Weighted clusters for the spin-1/2 XXZ model on the martini lattice with centred nonagons, J = (1, 1, 1, 1), Δ = 3

Spins 1/2 sit on the infinite martini lattice with centred nonagons. Its 2D cell has five sites (A, B, C1 to C3), and C1(−1,1) is C1 shifted by (−1,1) cells. Each cell's 15 bonds form four symmetry classes:
class 1, J₁ = 1: C1–C2, C1–C3, C2–C3 (making triangles)
class 2, J₂ = 1: B–C1(−1,1), B–C2(−1,0), B–C3 (making three-arm stars)
class 3, J₃ = 1: A–C1, A–C1(−1,0), A–C2(−1,0), A–C2(0,−1), A–C3, A–C3(0,−1) (spokes, making a connected net)
class 4, J₄ = 1: A–B, A–B(0,−1), A–B(1,−1) (spokes, making a connected net)
H = Σ J (SˣᵢSˣⱼ + SʸᵢSʸⱼ + Δ SᶻᵢSᶻⱼ) counts each bond once, with Δ = 3 and ħ = 1. Bound the ground-state energy per site, e.

Bounds are rounded outwards (lower ones down, upper ones up). Unless stated otherwise, gaps and percentages come from the printed numbers.

Let t₁, t₂, t₃, t₄ be the means of ⟨SˣSˣ + SʸSʸ⟩ over each class and z₁, z₂, z₃, z₄ those of ⟨SᶻSᶻ⟩ over each class. Then e = 0.6 t₁ + 0.6 t₂ + 1.2 t₃ + 0.6 t₄ + 1.8 z₁ + 1.8 z₂ + 3.6 z₃ + 1.8 z₄. One bond splits by its total Sᶻ, with levels −1.25, −0.25, 0.75. Term by term, e ≥ −3 × 1.25 = −3.7500.

Any state bounds e from above. These repeat a unit along the given cell vectors, perhaps with commuting or disjoint gates on top, so that interval arithmetic can evaluate them on the infinite lattice.
optimized unit | repeated by | e ≤
20 unentangled spins | (2,0) (0,2) | −0.7617
20 spins with 60 commuting gates exp(−iθSᶻSᶻ), one a bond, in local axes | (2,0) (0,2) | −0.8992
one 16-site and one 4-site cluster | (2,−2) (1,1) | −0.9042
one 16-site and one 4-site cluster joined by four 4-site gates | (2,−2) (1,1) | −0.9172

For Anderson's cluster bound, spread one cell's total couplings, 3 for t₁, 3 for t₂, 6 for t₃, 3 for t₄, 9 for z₁, 9 for z₂, 18 for z₃ and 9 for z₄, over the matching terms in a cluster, to make an operator W. Averaged over its symmetry copies, ⟨W⟩ = 5e in the ground state, so e ≥ λ/5 for its lowest eigenvalue λ. The weights can be tuned, and other terms added with weights that cancel over equivalent places, since neither changes that average. These are six of 50 clusters tried with tuned weights, each the best trade-off of bound and simplicity in its size range, except V, picked as a weaker contrast:
I, C1 with its five neighbours: C1, B(1,−1), A, A(1,0), C2, C3
II, B with five of its six neighbours and two further sites: B, C1(−1,1), A(0,1), A(−1,1), C3, C2(−1,0), C2(−1,1), C3(−1,1)
III, B with its six neighbours and three further sites: B, C1(−1,1), A, C3, C2(−1,0), A(0,1), A(−1,1), C2(−1,1), C3(−1,1), A(−1,2)
IV, a triangle with nine of its ten neighbours: A, C1, C3, C2, B, B(1,−1), A(1,0), A(0,1), C2(−1,0), C2(0,−1), C1(−1,0), C3(0,−1)
V, a class-1 triangle with its six neighbours and three further sites: C1, C2, C3, A, A(1,0), A(0,1), B, B(1,0), B(1,−1), A(1,1), A(1,−1), A(−1,1)
VI, C1 with its five neighbours and eight further sites: C1, B(1,−1), C2, C3, A(0,1), A(1,−1), A, A(1,0), C2(0,−1), C3(1,−1), B, B(1,0), C3(0,−1), C2(1,−1)

The table has certified lower bounds on e, with the number of free weights in brackets. The gap is from a row's best bound to the best trial state's energy, relative to that energy's magnitude, 0.9172.
cluster | sites | bonds by class | equal weights | tuned weights | added pair terms | added four-site terms | gap | seconds
I | 6 | 3+1+4+2 | −1.5803 | −1.1369 (4) | none free | −1.1347 (7) | 24% | 0.2
II | 8 | 3+3+6+2 | −1.2126 | −1.0975 (8) | −1.0951 (10) | −1.0883 (32) | 19% | 0.6
III | 10 | 3+3+10+3 | −1.1958 | −1.0648 (14) | −1.0565 (24) | not run | 15% | 1
IV | 12 | 5+4+10+4 | −1.3330 | −1.0444 (16) | −1.0371 (34) | not run | 13% | 4
V | 12 | 3+3+6+9 | −1.2205 | −1.0874 (2) | −1.0784 (4) | not run | 18% | 1
VI | 14 | 5+5+12+7 | −1.1924 | −1.0275 (24) | −1.0203 (54) | not run | 11% | 24
On VI, tuned weights close 60% of the gap from −1.1924 and added pair terms 2.6%. The 10 sites of III beat the 12 of V by 0.0219.

Number the sites of V from 1 to 12. Each row's terms share its weight evenly.
for | terms | equal weight | mean in a ground state of that W | tuned weight
t₁ | 1–2, 1–3, 2–3 | 3 | −0.014 | 3
t₂ | 1–9, 2–8, 3–7 | 3 | −0.196 | 3
t₃ | 1–4, 1–5, 2–5, 2–6, 3–4, 3–6 | 6 | −0.185 | 6
t₄ | 4–7, 4–9, 5–8, 5–9, 6–7, 6–8 | 2 | 0.005 | 3
t₄ | 7–12, 8–10, 9–11 | 1 | −0.291 | 0
z₁ | 1–2, 1–3, 2–3 | 9 | −0.041 | 9
z₂ | 1–9, 2–8, 3–7 | 9 | −0.165 | 9
z₃ | 1–4, 1–5, 2–5, 2–6, 3–4, 3–6 | 18 | −0.098 | 18
z₄ | 4–7, 4–9, 5–8, 5–9, 6–7, 6–8 | 6 | 0.026 | 9
z₄ | 7–12, 8–10, 9–11 | 3 | −0.211 | 0
Equal weights let z₄ be −0.211 on 7–12 but 0.026 on the equivalent 4–7. Tuning gives these two terms the weights 0 and 1.5, and both means become −0.065 in a mixture of the tuned W's lowest states. For total Sᶻ = 0, 1, 2, 3, 4, W's lowest levels are −5.4367, −5.4367, −5.4367, −4.8220, −1.8927, and no other sector goes below the least of them. With these rounded weights, interval Cholesky factorization proves W ≥ −5.4367, so e ≥ −1.0874.

That optimum still tells apart operators that the lattice makes equivalent. Added terms equalize the sets (a) and (b) in turn.
set | added terms | mean just before its turn | weight
(a) | SˣSˣ + SʸSʸ on 4–5, 4–6, 5–6 | 0.081 | 0.7
(a) | SˣSˣ + SʸSʸ on 4–11, 4–12, 5–10, 5–11, 6–10, 6–12 | −0.033 | −0.7
(b) | Sᶻ₄Sᶻ₅, Sᶻ₄Sᶻ₆, Sᶻ₅Sᶻ₆ | 0.037 | 0.3
(b) | Sᶻ₄Sᶻ₁₁, Sᶻ₅Sᶻ₁₀, Sᶻ₆Sᶻ₁₀, Sᶻ₅Sᶻ₁₁, Sᶻ₄Sᶻ₁₂, Sᶻ₆Sᶻ₁₂ | −0.012 | −0.3
The ten earlier weights are now 3, 3, 6, 2.7, 0.3, 9, 9, 18, 8.9, 0.1. With this rounding, W ≥ −5.3931, so e ≥ −1.0787, a gain of 0.0087. With unrounded weights, the two steps bring 84% and 16% of the gain. The table's −1.0784 comes from a separate certificate, with the weights tuned to seven decimals.

The best lower bound is the table's entry for VI with added pair terms, whose certificate isn't printed. So −1.0203 ≤ e ≤ −0.9172, which is 0.1555 to 0.2586 below the unentangled state's −0.7617. Diagonalizing 15 sites with periods (1,1) (1,−2) gives an uncertified −0.9501.
uncertified mean | optimum of cluster VI | best trial state | difference × coefficient in e
t₁ | −0.1174 | −0.1607 | −0.0260
t₂ | −0.1273 | −0.0909 | 0.0218
t₃ | −0.1144 | −0.0346 | 0.0958
t₄ | −0.0893 | −0.0457 | 0.0262
z₁ | −0.0751 | −0.0782 | −0.0056
z₂ | −0.0889 | −0.0343 | 0.0983
z₃ | −0.0759 | −0.0746 | 0.0047
z₄ | −0.0634 | −0.1257 | −0.1121
The last column adds up to 0.1031, which is cluster VI's gap.

Retuning cluster IV, without added terms, at other values of Δ gives these bounds, beside some of its uncertified means:
Δ | e ≥ | z₁ | z₂ | z₃ | z₄
0 | −0.4206 | −0.05 | −0.10 | −0.04 | −0.04
1 | −0.6085 | −0.07 | −0.11 | −0.05 | −0.05
2 | −0.8202 | −0.07 | −0.12 | −0.06 | −0.05
4 | −1.2761 | −0.08 | −0.13 | −0.07 | −0.04
5 | −1.5126 | −0.08 | −0.13 | −0.08 | −0.04
7 | −1.9946 | −0.08 | −0.13 | −0.08 | −0.03
Used as a trial state at another Δ, the original ground state has energy e + (0.6 z₁ + 0.6 z₂ + 1.2 z₃ + 0.6 z₄)(Δ − 3), which can't be below that row's bound. Since e ≤ −0.9172, Δ = 7 gives 0.6 z₁ + 0.6 z₂ + 1.2 z₃ + 0.6 z₄ ≥ (−1.9946 + 0.9172)/4 ≥ −0.270 and Δ = 0 gives 0.6 z₁ + 0.6 z₂ + 1.2 z₃ + 0.6 z₄ ≤ (−0.4206 + 0.9172)/(−3) ≤ −0.165.